Bounds from concavity in the Hubbard model with exchange on the chain at n = 1

Spin-½ electrons move on an infinite one-dimensional lattice. The bonds are j–(j+1). Each site has two bonds.

  H = Σ_bonds [−t T_ij + J S_i·S_j] + Σ_sites (U/2) q_i²,

with T_ij = Σ_σ (c†_iσ c_jσ + h.c.), q_i = n_i − 1 and S_i the spin at i. Here t = 1, J = 0.4 and U = 12. There is n = 1 electron per site, and e is the ground-state energy per site. What do energy bounds at other values of U prove about w = ⟨∂H/∂U⟩ per site, in any ground state at U = 12?

Bounds on e and w are rounded outwards (lower ones down, upper ones up). Gaps come from the printed numbers.

Here w = 0.5⟨q_i²⟩, averaged over equivalent terms. The ground state at U = 12 is a trial state at any other U, so e(U) ≤ e(12) + (U − 12)w. A lower bound at a larger U therefore limits w from below, and one at a smaller U from above.

Lower bounds come from Anderson's argument. In a symmetry-averaged state equivalent terms have equal means, so one cell of H has the same mean as any cluster operator h with the same total coefficient for each type of term. That mean is at least the lowest level of h over all particle numbers. The coefficients are optimized on the sites 0 1 2 3, and then on 0 1 2 3 4 5 6 7, there with T_ij and S_i·S_j allowed on further pairs, in 7 s a point. Upper bounds are from matrix-product states of bond dimension up to 56. The gap between the two is given relative to the energy that the upper bound gains over uncorrelated sites, filled at random so as to minimize just the on-site terms. These have energy 0.

At U = 12, with sites numbered from 1 as listed, the coefficients on four sites round to
  h = −0.5(T_12 + T_34)/2 − 0.5 T_23 + 0.2(S_1·S_2 + S_3·S_4)/2 + 0.2 S_2·S_3 + 0.09(q_1² + q_4²)/2 + 5.91(q_2² + q_3²)/2.
With 0, 1, 2, … electrons the lowest levels are about 6.00, 2.53, −0.26, −0.34, −0.442, −0.34, −0.26, 2.53, 6.00. The proved minimum gives e ≥ −0.4416.

At U = 24, the coefficients on four sites round to
  h = −0.5(T_12 + T_34)/2 − 0.5 T_23 + 0.2(S_1·S_2 + S_3·S_4)/2 + 0.2 S_2·S_3 + 0.03(q_1² + q_4²)/2 + 11.97(q_2² + q_3²)/2.
The levels are about 12.00, 5.51, −0.22, −0.26, −0.323, −0.26, −0.22, 5.51, 12.00. The proved minimum gives e ≥ −0.3228.

The table's other lower bounds, including all those on 8 sites, come from separate certificates that are not shown. Unless stated otherwise, what follows uses the better lower bound in each row.
U | lower bound, 4 sites | lower bound, 8 sites | upper bound | gap
0 | −1.4927 | −1.3737 | – | –
3 | −0.9407 | −0.8318 | – | –
6 | −0.6562 | −0.5846 | −0.5707 | 2.4%
9 | −0.5175 | −0.4687 | – | –
12 | −0.4416 | −0.4036 | −0.3940 | 2.4%
18 | −0.3629 | −0.3338 | – | –
24 | −0.3228 | −0.2973 | −0.2897 | 2.6%
36 | −0.2824 | −0.2598 | – | –
48 | −0.2620 | −0.2408 | – | –

The chords from U = 12 are:
  to 0: w ≤ (−0.3940 + 1.3737)/12 ≤ 0.082
  to 3: w ≤ (−0.3940 + 0.8318)/9 ≤ 0.049
  to 6: w ≤ (−0.3940 + 0.5846)/6 ≤ 0.032
  to 9: w ≤ (−0.3940 + 0.4687)/3 ≤ 0.025
  to 18: w ≥ (−0.3338 + 0.3940)/6 ≥ 0.010
  to 24: w ≥ (−0.2973 + 0.3940)/12 ≥ 0.008
  to 36: w ≥ (−0.2598 + 0.3940)/24 ≥ 0.005
  to 48: w ≥ (−0.2408 + 0.3940)/36 ≥ 0.004
So 0.010 ≤ w ≤ 0.025, from U = 18 and 9. The trial state has 0.017 (uncertified). With four sites the range is 0.005 to 0.042.

At U = 6 the best chords go to 9 and 3: w ≥ (−0.4687 + 0.5707)/3 ≥ 0.034 and w ≤ (−0.5707 + 0.8318)/3 ≤ 0.088, against 0.052 in the trial state.
At U = 24 the best chords go to 36 and 18: w ≥ (−0.2598 + 0.2897)/12 ≥ 0.002 and w ≤ (−0.2897 + 0.3338)/6 ≤ 0.008, against 0.005 in the trial state.
Thus w falls by at least 0.026 from U = 6 to 24. Concavity also fills in the table: e(15) is at least the average of −0.4036 and −0.3338, so at least −0.3687, and at most −0.3940 + 3 × (0.025) ≤ −0.3190.